Frustrating spins 1/2 on a 12-site fragment of the face-centred cubic lattice

All 12 sites have spin s = 1/2. H = Σ J Sᵢ·Sⱼ over 16 bonds:
J = 4 on 1–3, 2–3, 3–5, 3–6, 10–11, 10–12
J = −1 on 1–2, 4–7, 5–7, 6–8, 7–10, 8–9, 8–10
J = x on 4–5, 6–9, 11–12
As x rises from 0, bound the first point x* at which the ground state's total spin changes.

Bounds are rounded outwards (lower ones down, upper ones up), and the intercepts and slopes of the states' lines are rounded up. Percentages come from the printed bounds.

Write H = A + xB. For x ≤ 0, Lieb–Mattis applies to the sublattices {1,2,4…10} and {3,11,12}, of spins 9×1/2 = 9/2 and 3×1/2 = 3/2, so S = 3. Let E be the lowest energy with S = 3, and F that of the other 6 sectors. Certified diagonalization (<0.1 s) gives, at x = 0:
S | multiplets | energy ≥ | slope ⟨B⟩ ≤
0 | 132 | −10.618 | −0.411
1 | 297 | −10.994 | 0.075
2 | 275 | −11.279 | 0.422
3 | 154 | −11.486 | 0.705
4 | 54 | −11.121 | 0.705
5 | 11 | −5.705 | 0.705
6 | 1 | 4.249 | 0.751

Split B into solvable pieces:
  S₄·S₅ ≥ −(1/2)×(1/2 + 1) = −0.75; likewise S₆·S₉
  S₁₁·S₁₂ ≥ −(1/2)×(1/2 + 1) = −0.75
So B ≥ −2×0.75 − 0.75 = −2.25. By Weyl, F ≥ −11.279 − 2.25x while E's state at x = 0 gives E ≤ −11.485 + 0.705x, so x* ≥ 0.206/2.955 ≥ 0.0697.

E and F are concave, so they lie above their chords and below their states' lines ⟨A⟩ + x⟨B⟩. The spin holds while one of E's lines is under F's chords, and has changed once one of F's lines is under E's chords. A coarse scan first finds the spin changed at x = 0.5, so start there.
x = 0.5: E ≥ −11.135 with line −11.484 + 0.699x, and F ≥ −11.147 (S = 2) with line −11.122 − 0.048x.
  −11.484 + 0.699x minus F's chord is −0.205 at 0 and 0.0125 at 0.5, so x* ≥ 0.5×0.205/0.2175 ≥ 0.471.
  −11.122 − 0.048x minus E's chord is 0.364 at 0 and −0.011 at 0.5, so x* ≤ 0.5×0.364/0.375 ≤ 0.486.
x = 0.48: E ≥ −11.1489 with line −11.4841 + 0.6987x, and F ≥ −11.1455 (S = 2) with line −11.1242 − 0.0442x.
  [0, 0.48] is safe: at worst, at 0.48, −11.148 < −11.146.
  −11.4841 + 0.6987x minus F's chord is −0.003224 at 0.48 and 0.01225 at 0.5, so x* ≥ 0.48 + 0.02×0.003224/0.015474 ≥ 0.4841.
  −11.1242 − 0.0442x minus E's chord is 0.003484 at 0.48 and −0.0113 at 0.5, so x* ≤ 0.48 + 0.02×0.003484/0.014784 ≤ 0.4848.

So 0.4841 ≤ x* ≤ 0.4848. The width is 0.14% of the lower end, and Weyl's bound reached 14% of that end. To first order in x, S = 2 would cross at (−11.279 + 11.486)/(0.705 − 0.422) ≈ 0.731. Classical spins start to cant near 0.500. Further diagonalization finds a ground state with S = 2 at x = 0.486 and 0.5; S = 1 at x = 1, 1.5, 2, 3, 5 and 10.